One electron on the bare nuclei of C₅H₆O₂ (SMILES OCc1ccco1)

The 13 nuclei of C₅H₆O₂ are fixed by this idealized Z-matrix, in bohr and degrees:
O1
C2 O1 2.7
C3 C2 2.8 O1 108
C4 C3 2.6 C2 134 O1 −115
C5 C4 2.7 C3 106 C2 180
C6 C5 2.6 C4 106 C3 0
O7 C6 2.55 C5 111 C4 0
H8 O1 1.85 C2 106 C3 −45
H9 C2 2.05 O1 109 H8 −165
H10 C2 2.05 O1 109 H8 75
H11 C4 2.05 C3 126 C2 0
H12 C5 2.05 C4 128 C3 180
H13 C6 2.05 C5 134 C4 180
One nonrelativistic electron in ℝ³ has H = −½Δ − Σ Zᵢ/rᵢ in atomic units. We enclose the deepest levels of this ion, C₅H₆O₂⁵¹⁺.

Bounds are rounded outwards (lower ones down, upper ones up). Percentages come from the printed numbers.

Near a nucleus Z, the other 12 attract by Φ + U₁ + U₂ + …, where the multipole Uₗ has the angular mean square (Mₗrˡ)²/(2l+1), so M₁ is the field. Its 1s level should be near e = −Z²/2 − Φ. Distances are shown rounded, but all sums use them unrounded.
O1: Φ = 6/2.7 + 6/4.45 + 6/6.61 + 6/8.34 + 6/7.69 + 8/5.45 + 1/1.85 + 2×1/3.89 + 1/7.48 + 1/10.3 + 1/9.11 ≈ 8.841, so e ≈ −40.841. The fields, 0.82 from C2, 0.30 from C3, 0.29 from H8, 0.27 from O7 and 8 more, combine to M₁ = 1.71; M₂ = 0.348 and M₃ = 0.161.
C2: Φ = 8/2.7 + 6/2.8 + 6/4.97 + 6/7.02 + 6/6.74 + 8/4.57 + 1/3.67 + 2×1/2.05 + 1/5.76 + 1/8.98 + 1/8.42 ≈ 11.459, so e ≈ −29.459. The fields, 1.1 from O1, 0.77 from C3, 0.38 from O7, 0.24 from C4 and 8 more, combine to M₁ = 1.47; M₂ = 0.310 and M₃ = 0.289.
C3: Φ = 8/4.45 + 6/2.8 + 6/2.6 + 6/4.23 + 6/4.13 + 8/2.60 + 1/4.49 + 2×1/4.01 + 1/4.15 + 1/6.23 + 1/6.02 ≈ 13.486, so e ≈ −31.486. The fields, 1.2 from O7, 0.89 from C4, 0.77 from C2, 0.40 from O1 and 8 more, combine to M₁ = 0.892; M₂ = 0.669 and M₃ = 0.306.
C4: Φ = 8/6.61 + 6/4.97 + 6/2.6 + 6/2.7 + 6/4.23 + 8/4.26 + 1/6.78 + 1/5.32 + 1/6.30 + 1/2.05 + 1/4.28 + 1/6.27 ≈ 11.615, so e ≈ −29.615. The fields, 0.89 from C3, 0.82 from C5, 0.44 from O7, 0.33 from C6 and 8 more, combine to M₁ = 1.77; M₂ = 0.524 and M₃ = 0.229.
C5: Φ = 8/8.34 + 6/7.02 + 6/4.23 + 6/2.7 + 6/2.6 + 8/4.24 + 1/7.94 + 1/7.82 + 1/8.05 + 1/4.28 + 1/2.05 + 1/4.29 ≈ 10.980, so e ≈ −28.980. The fields, 0.89 from C6, 0.82 from C4, 0.44 from O7, 0.33 from C3 and 8 more, combine to M₁ = 1.83; M₂ = 0.510 and M₃ = 0.223.
C6: Φ = 8/7.69 + 6/6.74 + 6/4.13 + 6/4.23 + 6/2.6 + 8/2.55 + 1/6.79 + 1/8.14 + 1/7.38 + 1/6.23 + 1/4.15 + 1/2.05 ≈ 11.539, so e ≈ −29.539. The fields, 1.2 from O7, 0.89 from C5, 0.35 from C3, 0.33 from C4 and 8 more, combine to M₁ = 1.96; M₂ = 0.593 and M₃ = 0.294.
O7: Φ = 8/5.45 + 6/4.57 + 6/2.60 + 6/4.26 + 6/4.24 + 6/2.55 + 1/4.54 + 1/6.30 + 1/5.05 + 1/6.24 + 1/6.21 + 1/3.89 ≈ 11.418, so e ≈ −43.418. The fields, 0.92 from C6, 0.89 from C3, 0.33 from C5, 0.33 from C4 and 8 more, combine to M₁ = 1.79; M₂ = 0.523 and M₃ = 0.223.

Cutting space into disjoint balls and their exterior, with Neumann conditions, lowers every level. For a nucleus alone in a ball of radius d, the slopes of hydrogen's regular s and p solutions at Zd give floors, in units of Z²: O (d = 0.7) has its first two levels above −0.503×64 and −0.181×64; C (d = 0.9) has its first two levels above −0.504×36 and −0.183×36; H (d = 0.5) has no level under −3.056. In O7's ball the others attract by at most Σ Z/(distance − 0.7) ≈ 8/4.75 + 6/3.87 + 6/1.90 + 6/3.56 + 6/3.54 + 6/1.85 + 1/3.84 + 1/5.60 + 1/4.35 + 1/5.54 + 1/5.51 + 1/3.19, which rounds up to 14.4. The exterior's potential is harmonic, so it is lowest on some ball's surface. For each ball, here are that attraction, the floors under its first two levels, and the floor under the potential on its surface.
ball | others | first | second | surface
O1 | 10.9 | −43.1 | −22.5 | −22.4
C2, C4 | 15.9 | −34.1 | −22.5 | −22.6
C3 | 19.0 | −37.2 | −25.6 | −25.7
C5 | 15.0 | −33.2 | −21.6 | −21.7
C6 | 16.1 | −34.3 | −22.7 | −22.8
O7 | 14.4 | −46.6 | −26.0 | −25.9
H8 (the worst H) | 14.9 | −18.0 | – | −16.9
So at most 7 levels lie under ρ = −26, set by O7's second level, and the ground energy is at least −46.6, against −1352 for the united atom.

With that count, Temple's lower bound lies about σ²/(−26 − e) under the energy of a trial function with variance σ². A plain 1s has σ² ≈ M₁²/Z² + 9M₂²/2Z⁴ + 45M₃²/Z⁶. The factor 1 + Σ Uₗ(1/(lZ²) + r/((l+1)Z)), over l ≤ L, cancels those multipoles and gains about 9M₁²/4Z⁴ + 15M₂²/2Z⁶ + 525M₃²/8Z⁸.
O1: σ² ≈ 1.71²/64 + 0.348²/910 + 0.161²/5825 ≈ 0.046, and with every remainder bounded it is at most 0.046, costing 0.046/14.8 = 0.0031. Polarizing gains 0.0016 + 3.5×10⁻⁶ + 1.0×10⁻⁷, and leaves σ² ≤ 0.00021, 2.6×10⁻⁵, 2.1×10⁻⁵ for L = 1, 2, 3.
C2: σ² ≈ 1.47²/36 + 0.310²/288 + 0.289²/1037 ≈ 0.060, and with every remainder bounded it is at most 0.061, costing 0.061/3.46 = 0.018. Polarizing gains 0.0038 + 1.5×10⁻⁵ + 3.3×10⁻⁶, and leaves σ² ≤ 0.00063, 0.00024, 0.00014 for L = 1, 2, 3.
C3: σ² ≈ 0.892²/36 + 0.669²/288 + 0.306²/1037 ≈ 0.024, and with every remainder bounded it is at most 0.024, costing 0.024/5.49 = 0.0044. Polarizing gains 0.0014 + 7.2×10⁻⁵ + 3.7×10⁻⁶, and leaves σ² ≤ 0.0019, 0.00014, 3.6×10⁻⁵ for L = 1, 2, 3.
C4: σ² ≈ 1.77²/36 + 0.524²/288 + 0.229²/1037 ≈ 0.088, and with every remainder bounded it is at most 0.089, costing 0.089/3.62 = 0.025. Polarizing gains 0.0054 + 4.4×10⁻⁵ + 2.0×10⁻⁶, and leaves σ² ≤ 0.0017, 0.00033, 0.00026 for L = 1, 2, 3.
C5: σ² ≈ 1.83²/36 + 0.510²/288 + 0.223²/1037 ≈ 0.094, and with every remainder bounded it is at most 0.095, costing 0.095/2.98 = 0.032. Polarizing gains 0.0058 + 4.2×10⁻⁵ + 1.9×10⁻⁶, and leaves σ² ≤ 0.0017, 0.00035, 0.00029 for L = 1, 2, 3.
C6: σ² ≈ 1.96²/36 + 0.593²/288 + 0.294²/1037 ≈ 0.11, and with every remainder bounded it is at most 0.11, costing 0.11/3.54 = 0.031. Polarizing gains 0.0067 + 5.7×10⁻⁵ + 3.4×10⁻⁶, and leaves σ² ≤ 0.0022, 0.00051, 0.00040 for L = 1, 2, 3.
O7: σ² ≈ 1.79²/64 + 0.523²/910 + 0.223²/5825 ≈ 0.050, and with every remainder bounded it is at most 0.051, costing 0.051/17.4 = 0.0029. Polarizing gains 0.0018 + 7.8×10⁻⁶ + 1.9×10⁻⁷, and leaves σ² ≤ 0.00036, 3.5×10⁻⁵, 2.4×10⁻⁵ for L = 1, 2, 3.

Lehmann's method treats the 7 functions together: if (H−λ)(H−ρ) is negative on the span of m of them, m levels lie between λ and ρ. Terms between sites are bounded by Cauchy–Schwarz. This and Ritz's upper bounds take 1.0 s of interval arithmetic. The table has each level's enclosure without polarization, its widths before rounding as L grows, and the best enclosure.
level | near | L=0 | widths at L=1, 2, 3 | best | width/Φ
1 | O7 | [−43.4210, −43.4180] | 2×10⁻⁵, 2×10⁻⁶, 1×10⁻⁶ | [−43.419793, −43.419791] | 2×10⁻⁵%
2 | O1 | [−40.8443, −40.8411] | 1×10⁻⁵, 2×10⁻⁶, 1×10⁻⁶ | [−40.842757, −40.842755] | 2×10⁻⁵%
3 | C3 | [−31.4900, −31.4855] | 0.0003, 3×10⁻⁵, 7×10⁻⁶ | [−31.487040, −31.487032] | 6×10⁻⁵%
4 | C4 | [−29.640, −29.615] | 0.0004, 8×10⁻⁵, 7×10⁻⁵ | [−29.62066, −29.62058] | 0.0007%
5 | C6 | [−29.571, −29.539] | 0.0006, 0.0001, 0.0001 | [−29.5463, −29.5461] | 0.002%
6 | C2 | [−29.478, −29.459] | 0.0002, 7×10⁻⁵, 4×10⁻⁵ | [−29.46326, −29.46321] | 0.0004%
7 | C5 | [−29.012, −28.980] | 0.0005, 0.0001, 9×10⁻⁵ | [−28.98603, −28.98593] | 0.0009%

The O levels spread over at least 2.57, from O7 up to O1. The C levels spread over at least 2.50, from C3 up to C5. To more digits C6's e is in [−29.5394179, −29.5394178], so level 5 lies between 0.00668 and 0.00689 below it. The balls' −46.6 was 7.3% too low.